Elementary eigenfunctions of an electron and the charges 5 and −2 at E = −1/2

An electron in ℝ³ has H = −½Δ − 5/r_A + 2/r_B in atomic units, with A and B fixed R apart. In ξ = (r_A+r_B)/R and η = (r_B−r_A)/R, some eigenfunctions are an exponential times a polynomial. At which distances does that happen for axial angular momentum 2 and energy −1/2? Which levels are these, and what bounds follow at other R?

Bounds are rounded outwards (lower ones down, upper ones up). Slacks come from the printed bounds.

Put p = (1/2)R and ψ = (x+iy)²f(ξ)g(η), with AB along z. Then 2r_Ar_B(H + 1/2) acts on fg as X + Y, where
X = −(ξ²−1)∂² − 6ξ∂ + p²(ξ²−1) − 6pξ and Y = −(1−η²)∂² + 6η∂ + p²(1−η²) − 14pη,
the last coefficients being R times the charges' sum 3 and difference 7. A solution needs Xf = αf and Yg = −αg. With s = ξ − 1, X acts as follows on the powers of s that multiply e^(−ps):
1 → 0.
So it keeps polynomials of degree 0. In w = −η − 1, −Y has the same form, and keeps those of degree 4:
1 → −8p − 8pw,
w → −6 + (−4p − 6)w − 6pw²,
w² → −16w − 14w² − 4pw³,
w³ → −30w² + (4p − 24)w³ − 2pw⁴,
w⁴ → −48w³ + (8p − 36)w⁴.

The constant forces α = 0. The leading minors of minus the 5×5 tridiagonal matrix are
8p,
32p²,
−320p²,
−2560p³ − 7680p²,
20480p⁴ − 276480p².
The last vanishes, for p ≠ 0, exactly when 2p² − 27 = 0. That has one positive root. The zeros of f on ξ > 1 and of g on |η| < 1 then say which level it is, by Sturm's theorem, and it is named after its united-atom limit.

p ≈ 3.674, R₀ in [7.3484, 7.3485], α = 0: f ≈ e^(−pξ) has no node and g ≈ (η+2.58)(η+1.77)(η+1.28)(η−0.74)e^(pη) has one node, so this is 4fδ.

By the virial theorem the product RE falls along a level as R grows. So (−1/2)R₀/R is a lower bound at every R < R₀, and an upper bound at every R > R₀. Here it is beside enclosures from long Laguerre and Legendre series with proved tails, the slack being its distance from their nearer end:
level | R | bound | enclosure | slack/(−E)
4fδ | 7 | E ≥ −0.5249 | [−0.4882, −0.4881] | 7.5%
4fδ | 8 | E ≤ −0.4592 | [−0.5203, −0.5202] | 12%